Free energy of the Ising antiferromagnet in a field on the square lattice

The infinite square lattice has a site at each integer (x,y). Bonds join sites that differ by (1,0) or (0,1). Each site has a spin + or −, and δᵢⱼ is 1 for equal spins and 0 otherwise, while uᵢ is 1 for + and 0 for −. The Boltzmann weight has a factor (1/2)^δᵢⱼ for each bond and 5^uᵢ for each site. Up to a shift of the energy's zero, that is H = −ΣJσᵢσⱼ − hΣσᵢ with βJ = −0.347 and βh = 0.805. Z sums these weights on a box of N sites with free boundaries. Bound p = lim (ln Z)/N, which is −βf per site.

Bounds are rounded outwards (lower ones down, upper ones up). Gaps and percentages come from the printed numbers, unless stated otherwise.

Label sublattices by x + y mod 2, and give the states +, − independent probabilities (14/15, 1/15) on sublattice 0; (4/13, 9/13) on sublattice 1. By Gibbs–Bogoliubov, p is at least any state's entropy plus its mean log weight, here 0.4311 + (2/3) ln(1/2) + (121/195) ln 5, so p ≥ 0.9676.

Order the sites by y, then x, and write the weight as a product of one factor W per site, which depends on that site and on a few earlier ones, its shield. Summing over the last site turns its W into a number R(shield), and so on backwards, so each site multiplies Z by between min R and max R. Moving a positive factor from some sites in one W to their translates in another leaves p unchanged, and can make R more even. Site 0 is the origin, and its shield is the first k of 1, 2, … = (−1,0), (0,−1), (1,−1), (2,−1), (3,−1), (−2,0), (4,−1), (−3,0), (5,−1), (−4,0), (6,−1), (−5,0).

With nothing moved, only the sites that interact with site 0 matter.
W = (1/2)^(δ₀₁ + δ₀₂) · 5^u₀, so R(++) = 5/4 + 1 = 9/4, R(+−) = R(−+) = 5/2 + 1/2 = 3, R(−−) = 5 + 1/4 = 21/4.
Hence 9/4 ≤ e^p ≤ 21/4, and 0.810 ≤ p ≤ 1.659.

At k = 2, move factors from 1 to 0 and 2 to 0.
W = (1/2)^(δ₀₁ + δ₀₂) · 5^u₀ · (3/4)^(2u₀ − u₁ − u₂), so R(++) = 5/4 + 16/9 = 109/36, R(+−) = R(−+) = 15/8 + 2/3 = 61/24, R(−−) = 45/16 + 1/4 = 49/16.
Hence 61/24 ≤ e^p ≤ 49/16, and 0.932 ≤ p ≤ 1.120.

At k = 3, move factors from 1,2 to 0,3; 2,3 to 1,0; 1 to 0; 2 to 0 and 3 to 0.
W = (1/2)^(δ₀₁ + δ₀₂) · 5^u₀ · (19/16)^(δ₀₃ − δ₁₂) · (32/33)^(δ₀₁ − δ₂₃) · (20/27)^(u₀ − u₁) · (11/15)^(u₀ − u₂) · (18/17)^(u₀ − u₃), so R(+++) = 2.760, R(++−) = 1.081 + 1.841 = 2.922, R(+−+) = 2.749, R(+−−) = 2.768, R(−++) = 2.912, R(−+−) = 1.961 + 0.785 = 2.746, R(−−+) = 2.909, R(−−−) = 2.747.
Hence, rounding outwards, 2.745 ≤ e^p ≤ 2.922, and 1.009 ≤ p ≤ 1.073.

Next, arbitrary moved factors are optimized for each side separately, the lower one by a local search. The upper bound is then the Markov entropy decomposition, which replaces the entropy per site by that of a site given its shield. Gaps are relative to Δ = p − 0.8047, the gain over uniformly random states, which is 0.235 at the midpoint of the best bounds.
k | shield states | p ≥ | p ≤ | gap/Δ | time
2 | 4 | 0.987 | 1.113 | 54% | 0.07 s
3 | 8 | 1.012 | 1.054 | 18% | 0.07 s
4 | 16 | 1.030 | 1.048 | 7.7% | 0.08 s
5 | 32 | 1.032 | 1.048 | 6.8% | 0.08 s
6 | 64 | 1.0366 | 1.0427 | 2.6% | 0.1 s
8 | 256 | 1.0386 | 1.0409 | 0.98% | 0.1 s
10 | 1,024 | 1.03928 | 1.04017 | 0.38% | 0.6 s
12 | 4,096 | 1.03955 | 1.03992 | 0.16% | 14 s

Adding (1,−1) at k = 3 divides the gap by 3.0, while adding (3,−1) at k = 5 removes 11% of it. The Bethe approximation, 1.0317, lies 3.3% of Δ below the best lower bound. At k = 8, the upper bound is 1.659 with nothing moved, 1.1123 with one-site factors, 1.0455 with pairs, 1.0410 with triples and 1.0409 with four-site factors, as with all factors. Leaving one site that doesn't interact with site 0 out of the k = 8 shield raises the unrounded upper bound by these shares of Δ: (1,−1) 19%, (2,−1) 5.0%, (3,−1) 2.8%, (−2,0) 2.7%, (4,−1) 0.30%, (−3,0) 0.46%.

The local distribution that attains the k = 12 upper bound has, uncertified, ⟨δᵢⱼ⟩ = 0.375 and ⟨uᵢ⟩ = 0.630, against 0.333 and 0.621 in the product state. With the weight 5^(uᵢ) changed to w^(uᵢ), w = 100/21 gives p ≤ 1.00930 and w = 21/4 gives p ≤ 1.07076. As p is convex in ln w, with slope ⟨uᵢ⟩, chords to p ≥ 1.03955 prove 0.620 ≤ ⟨uᵢ⟩ ≤ 0.640, averaged over sites.